Four strictly correlated electrons in a row of two model atoms

On a continuous line, the density ρ is a sum of normalized peaks, with weights 3 for exp(−2|x|) and 1 for exp(−2|x − 2|). Pairs at distance d repel with w = exp(−d/4). V is the least mean repulsion of any plan, a joint distribution of the four positions with density ρ.

Bounds on the repulsion are rounded outwards (lower ones down, upper ones up), but the terms of a sum to the nearest. Gaps come from the printed numbers.

Let N(x) be the mean number to the left of x. For falling, convex w, Seidl's plan is optimal (Colombo, De Pascale and Di Marino): draw t uniformly from (0, 1), and put the electrons where N(x) = t, t + 1, t + 2 and t + 3. It keeps the count in every interval as steady as whole numbers allow. Here the electrons' territories meet at x = −0.21, 0.20 and 1.27.

To bound its energy, cut t into K equal slices. Since w is convex, a pair's mean repulsion in a slice is at least w at its mean distance (Jensen), and at most the chord of w there, drawn across all distances that the positions' ranges allow (w at the least, if they are unbounded). For K = 5, with the chords from unrounded positions:
t | ranges of the positions | mean positions | repulsion ≥ | ≤
0 to 0.2 | −∞ to −1.01, −0.21 to −0.11, 0.20 to 0.30, 1.27 to 1.66 | −1.510, −0.159, 0.248, 1.477 | 0.7134 + 0.6444 + 0.4739 + 0.9033 + 0.6643 + 0.7355 ≥ 4.134 | 4.429
0.2 to 0.4 | −1.01 to −0.66, −0.11 to −0.04, 0.30 to 0.44, 1.66 to 1.93 | −0.817, −0.075, 0.369, 1.803 | 0.8307 + 0.7434 + 0.5194 + 0.8949 + 0.6253 + 0.6987 ≥ 4.312 | 4.319
0.4 to 0.6 | −0.66 to −0.46, −0.04 to 0.03, 0.44 to 0.62, 1.93 to 2.14 | −0.556, −0.003, 0.526, 2.029 | 0.8709 + 0.7630 + 0.5240 + 0.8761 + 0.6017 + 0.6868 ≥ 4.322 | 4.327
0.6 to 0.8 | −0.46 to −0.32, 0.03 to 0.11, 0.62 to 0.89, 2.14 to 2.48 | −0.386, 0.068, 0.746, 2.292 | 0.8927 + 0.7535 + 0.5120 + 0.8441 + 0.5735 + 0.6794 ≥ 4.255 | 4.262
0.8 to 1 | −0.32 to −0.21, 0.11 to 0.20, 0.89 to 1.27, 2.48 to ∞ | −0.259, 0.150, 1.072, 2.985 | 0.9028 + 0.7169 + 0.4444 + 0.7941 + 0.4923 + 0.6199 ≥ 3.970 | 4.231

Averaging over the slices, with the last upper bound standing for V in gap/V:
K | V ≥ | V ≤ | gap/V | time
1 | 4.18 | 5.24 | 25% | 0.01 s
2 | 4.19 | 4.58 | 9.3% | 0.01 s
5 | 4.1986 | 4.3136 | 2.7% | 0.02 s
20 | 4.2021 | 4.2232 | 0.50% | 0.07 s
100 | 4.2030 | 4.2064 | 0.081% | 0.3 s
500 | 4.20321 | 4.20375 | 0.013% | 2 s

The dual certificate is the Kantorovich potential u, whose slope at x is the leftward force from the other electrons when one is at x. With u(−∞) = 0, uncertified and from unrounded positions:
x | ρ | N(x) | the others | u′ | u
−2.5 | 0.020 | 0.010 | −0.2, 0.2, 1.3 | 0.36 | 1.46
−2 | 0.055 | 0.028 | −0.2, 0.2, 1.3 | 0.41 | 1.66
−1.5 | 0.15 | 0.075 | −0.2, 0.2, 1.4 | 0.46 | 1.87
−1 | 0.41 | 0.204 | −0.1, 0.3, 1.7 | 0.51 | 2.12
−0.5 | 1.1 | 0.555 | 0.0, 0.6, 2.1 | 0.54 | 2.38
0 | 3.0 | 1.509 | −0.5, 0.5, 2.0 | 0.15 | 2.58
0.5 | 1.2 | 2.473 | −0.6, 0.0, 2.0 | −0.24 | 2.53
1 | 0.54 | 2.865 | −0.3, 0.1, 2.7 | −0.22 | 2.42
1.5 | 0.52 | 3.109 | −1.3, −0.2, 0.3 | −0.47 | 2.25
2 | 1.1 | 3.473 | −0.6, 0.0, 0.5 | −0.45 | 2.02
2.5 | 0.39 | 3.806 | −0.3, 0.1, 0.9 | −0.43 | 1.80
3 | 0.14 | 3.929 | −0.2, 0.2, 1.1 | −0.39 | 1.59
3.5 | 0.053 | 3.974 | −0.2, 0.2, 1.2 | −0.35 | 1.41

Moving the peaks, with their shapes fixed (K = 200):
centres | V ≥ | V ≤
0, 1 | 4.6122 | 4.6139
0, 1.5 | 4.4107 | 4.4124
0, 3 | 3.8231 | 3.8246
0, 4 | 3.5121 | 3.5134